Diffusion coefficient of an exclusion process whose hops depend on four neighbours

Each site of an infinite chain is empty (0) or holds a particle (1). Strings of adjacent sites change at these rates:
001000 ⇌ 000100: 1 both ways
001001 ⇌ 000101: 1 both ways
001010 ⇌ 000110: 2 both ways
001011 ⇌ 000111: 5 both ways
011000 ⇌ 010100: 2 both ways
011001 ⇌ 010101: 2 both ways
011010 ⇌ 010110: 1 both ways
011011 ⇌ 010111: 1 both ways
101000 ⇌ 100100: 1 both ways
101001 ⇌ 100101: 1 both ways
101010 ⇌ 100110: 2 both ways
101011 ⇌ 100111: 5 both ways
111000 ⇌ 110100: 5 both ways
111001 ⇌ 110101: 5 both ways
111010 ⇌ 110110: 1 both ways
In equilibrium the sites are independent, and 0, 1 have probabilities 3/4, 1/4. Particles are conserved, so there is no gap: if nothing else is conserved, hydrodynamics predicts that a wave of small wave number k relaxes at the rate Dk². Bound the Green–Kubo coefficient D.

Bounds are rounded outwards (lower ones down, upper ones up). Percentages come from the printed bounds, and the one after “at least” is rounded down.

The density is 1/4, and the particle number's variance per site is χ = 3/16. By the Varadhan–Spohn formula, Dχ is the infimum of ΣPc(d + δG)². The sum is over the forward moves, of probability P, rate c and particle displacement d, and δG is the change in any weighted count G of local patterns. G = 0 gives Dχ ≤ (243/4096) + (81/4096) + (81/4096)(2) + (27/4096)(5) + (81/4096)(2) + (27/4096)(2) + (27/4096) + (9/4096) + (81/4096) + (27/4096) + (27/4096)(2) + (9/4096)(5) + (27/4096)(5) + (9/4096)(5) + (9/4096) = 1269/4096, so D ≤ 423/256.

Upper bounds. Let N count a pattern, with * for any site. Scaling one count optimally removes b²/A, where b = ΣPc·d·δG and A = ΣPc·δG². For G = N(1*11) − N(11*1), the flux Pc, in units of 1/32768, splits by (d, δG) as (1, −1): 3510, (1, 0): 5751, (1, 1): 756, (1, 2): 135. The distinct gains from a pattern of up to 5 sites that contains no 0, alone or less its mirror image:
G | b | A | D ≤
N(1*11) | −621/16384 | 0.07416 | 1.550
N(1**11) | −351/65536 | 0.08137 | 1.651
N(1*111) | −243/16384 | 0.02438 | 1.605
N(1*11) − N(11*1) | −621/8192 | 0.1467 | 1.444
N(1**11) − N(11**1) | −351/32768 | 0.1025 | 1.647
N(1*111) − N(111*1) | −243/8192 | 0.04609 | 1.551
Together, N(1*11) − N(11*1) and N(1*111) − N(111*1) have A = [[2403/16384,5589/131072], [5589/131072,24165/524288]] and b = (−621/8192, −243/8192). The weights −A⁻¹b = (0.451, 0.226) remove b·A⁻¹b, and give D ≤ 1.435.

Lower bounds. Take other reversible rates a, of either sign, on the same moves, such that forward minus backward rates in a window equal h(window less its last site) − h(window less its first). Then ΣPa·δG = 0 for every G, and Cauchy–Schwarz gives Dχ ≥ (ΣPad)²/Σ(Pa²/c).
With each rule padded to 6 sites, take a = 6 for 001000→000100, 7 for 001001→000101, 11 for 001010→000110, 6 for 001011→000111, 11 for 011000→010100, 12 for 011001→010101, 10 for 011010→010110, 5 for 011011→010111, 7 for 101000→100100, 8 for 101001→100101, 12 for 101010→100110, 7 for 101011→100111, 6 for 111000→110100, 7 for 111001→110101, 5 for 111010→110110. Then h = 6[**1**] + [**1*1] + 5[**11*] − 6[**111] − [*1**1] − 4[*1*1*] + 6[*1*11] + 5[*11**] − 6[*111*] − [1**1*] + [1*1**] + 6[11*1*] − 6[111**], where brackets test a pattern. So Dχ ≥ (189/128)²/(179091/20480), and D ≥ 980/737.

Optimizing over all patterns, or all such rates, within a window:
sites | independent choices of a | D ≥ | D ≤ | seconds
2 | – | – | 1.653 | <0.01
3 | – | – | 1.653 | <0.01
4 | – | – | 1.444 | <0.01
5 | – | – | 1.433 | 0.01
6 | 3 | 1.330 | 1.429 | 0.03
7 | – | – | 1.427 | 0.1
8 | 8 | 1.352 | 1.427 | 0.6
10 | 27 | 1.405 | – | 1

So 1.405 ≤ D ≤ 1.427, a width of 1.5% of the upper bound. The uncorrelated estimate G = 0 is too high by at least 15%. With the same rates at other densities (a on 8 sites, G on 7):
density | bound from G = 0 | D ≥ | D ≤
1/28 | 1.077 | 1.067 | 1.071
1/10 | 1.234 | 1.173 | 1.189
1/2 | 2.188 | 1.487 | 1.654
3/4 | 1.903 | 1.342 | 1.475